Building the Kantorovich potential of three electrons on 11 sites of a honeycomb lattice

A finite lattice model has three electrons, at most one per site. Along two unit vectors at 60°, the sites are A (3,0), B (1,1), C (2,1), D (4,1), E (0,2), F (2,2), G (3,2), H (0,3), J (1,3), K (3,3), L (4,3):

      A
   B C   D
  E   F G
   H J   K L

The Coulomb pair energy 100/r is rounded to w = 100, 58, 50, 38, 33, 29, 28, 25, 23, 22 at squared distances r² = 1, 3, 4, 7, 9, 12, 13, 16, 19, 21. The mean occupations are ρ = A 0.2, B 0.3, C 0.2, D 0.1, E 0.4, F 0.3, G 0.2, H 0.6, J 0.4, K 0.2, L 0.1. A plan is a mixture of configurations (lists of occupied sites) with these means, and V is the least mean repulsion of any plan. No quantum state with these occupations has less.

The pair energies are
   B   C  D   E   F   G   H   J   K   L
A 58 100 58  38  58  50  33  38  33  28
B    100 33 100  58  38  58  50  29  23
C        50  58 100  58  50  58  38  29
D            28  58 100  29  38  58  50
E                50  33 100  58  28  22
F                   100  58 100  58  38
G                        38  58 100  58
H                           100  33  25
J                                50  33
K                                   100

Given any potential u on the sites, call a configuration's repulsion minus its sum of u its net energy. If c is the lowest of the 165 net energies, averaging gives V ≥ c + Σ u_i ρ_i. Start from the Hartree potential Σ_{j≠i} w_ij ρ_j, rounded: u = A 130, B 163, C 184, D 129, E 165, F 185, G 158, H 151, J 176, K 127, L 103. The lowest is CEG, with c = 149 − 184 − 165 − 158 = −358, so V ≥ −358 + 474.4 = 116.4.

If every lowest configuration has at most k electrons in a set S, but ρ(S) > k, raising u on S by δ gains δ(ρ(S) − k), until a fuller configuration ties. Each step scans many sets for an S with a large gain. It lists the configurations that are lowest, then one that ties with them soonest and its present net energy.
1. S = AFH has ρ = 1.1 but gets none from CEG. CGH has 1 there, at 146 − 184 − 158 − 151 = −347, so δ = 11. Now u = (141, 163, 184, 129, 165, 196, 158, 162, 176, 127, 103), c = −358, V ≥ 128.5.
2. S = BEHJK has ρ = 1.9 but gets 1 from CEG, CGH. CEK has 2 there, at 124 − 184 − 165 − 127 = −352, so δ = 6. Now u = (141, 169, 184, 129, 171, 196, 158, 168, 182, 133, 103), c = −364, V ≥ 133.9.
3. S = DFHJL has ρ = 1.5 but gets at most 1 from CEG, CEK, CGH, CHK, EFK. DEF has 2 there, at 136 − 129 − 171 − 196 = −360, so δ = 4. Now u = (141, 169, 184, 133, 171, 200, 158, 172, 186, 133, 107), c = −368, V ≥ 135.9.
4. S = AHJL has ρ = 1.3 but gets at most 1 from CGH, CHK, DEF, EFK, EFL. AEJ has 2 there, at 134 − 141 − 171 − 186 = −364, so δ = 4. Now u = (145, 169, 184, 133, 171, 200, 158, 176, 190, 133, 111), c = −372, V ≥ 137.1.
5. S = HJL has ρ = 1.1 but gets 1 from AEJ, AFH, CGH, CHK, EFL. CHL has 2 there, at 104 − 184 − 176 − 111 = −367, so δ = 5. Now u = (145, 169, 184, 133, 171, 200, 158, 181, 195, 133, 116), c = −377, V ≥ 137.6.
6. S = BDEFGHJK has ρ = 2.5 but gets at most 2 from AEJ, AFH, CGH, CHK, CHL, EFL. BDJ has 3 there, at 121 − 169 − 133 − 195 = −376, so δ = 1. Now u = (145, 170, 184, 134, 172, 201, 159, 182, 196, 134, 116), c = −379, V ≥ 138.1.
7. S = DEFGHJK has ρ = 2.2 but gets 2 from AEJ, AFH, BDJ, BFH, BGJ, CGH, CHK, EFL. DEJ has 3 there, at 124 − 134 − 172 − 196 = −378, so δ = 1. Now u = (145, 170, 184, 135, 173, 202, 160, 183, 197, 135, 116), c = −381, V ≥ 138.3.
8. S = ABDEGHKL has ρ = 2.1 but gets 2 from AEJ, AFH, BDJ, BFH, BGJ, CGH, CHK, DEJ, EFL, EGJ. BGH has 3 there, at 134 − 170 − 160 − 183 = −379, so δ = 2. Now u = (147, 172, 184, 137, 175, 202, 162, 185, 197, 137, 118), c = −385, V ≥ 138.5.
9. S = HJL has ρ = 1.1 but gets 1 from AEJ, AFH, BDJ, BFH, BGH, BGJ, CGH, CHK, DEJ, EFL, EGJ. FHL has 2 there, at 121 − 202 − 185 − 118 = −384, so δ = 1. Now u = (147, 172, 184, 137, 175, 202, 162, 186, 198, 137, 119), c = −386, V ≥ 138.6.

The lowest configurations can now be mixed into ρ, and such a plan attains the bound:
probability | configuration | repulsion | sum of u
0.2 | AEJ | 38 + 38 + 58 = 134 | 520
0.2 | BFH | 58 + 58 + 58 = 174 | 560
0.2 | CHK | 50 + 38 + 33 = 121 | 507
0.1 | BGH | 38 + 58 + 38 = 134 | 520
0.1 | DEJ | 28 + 38 + 58 = 124 | 510
0.1 | EGJ | 33 + 58 + 58 = 149 | 535
0.1 | FHL | 58 + 38 + 25 = 121 | 507
Hence V = 0.2·134 + 0.2·174 + 0.2·121 + 0.1·134 + 0.1·124 + 0.1·149 + 0.1·121 = 138.6, which is 98.52 below the mean field, Σ_{i<j} w_ij ρ_i ρ_j = 237.12. Relative to that 98.52, the gap was 23% initially, 4.8% after step 2, 1.0% after step 5, 0.30% after step 7 and 0.10% after step 8.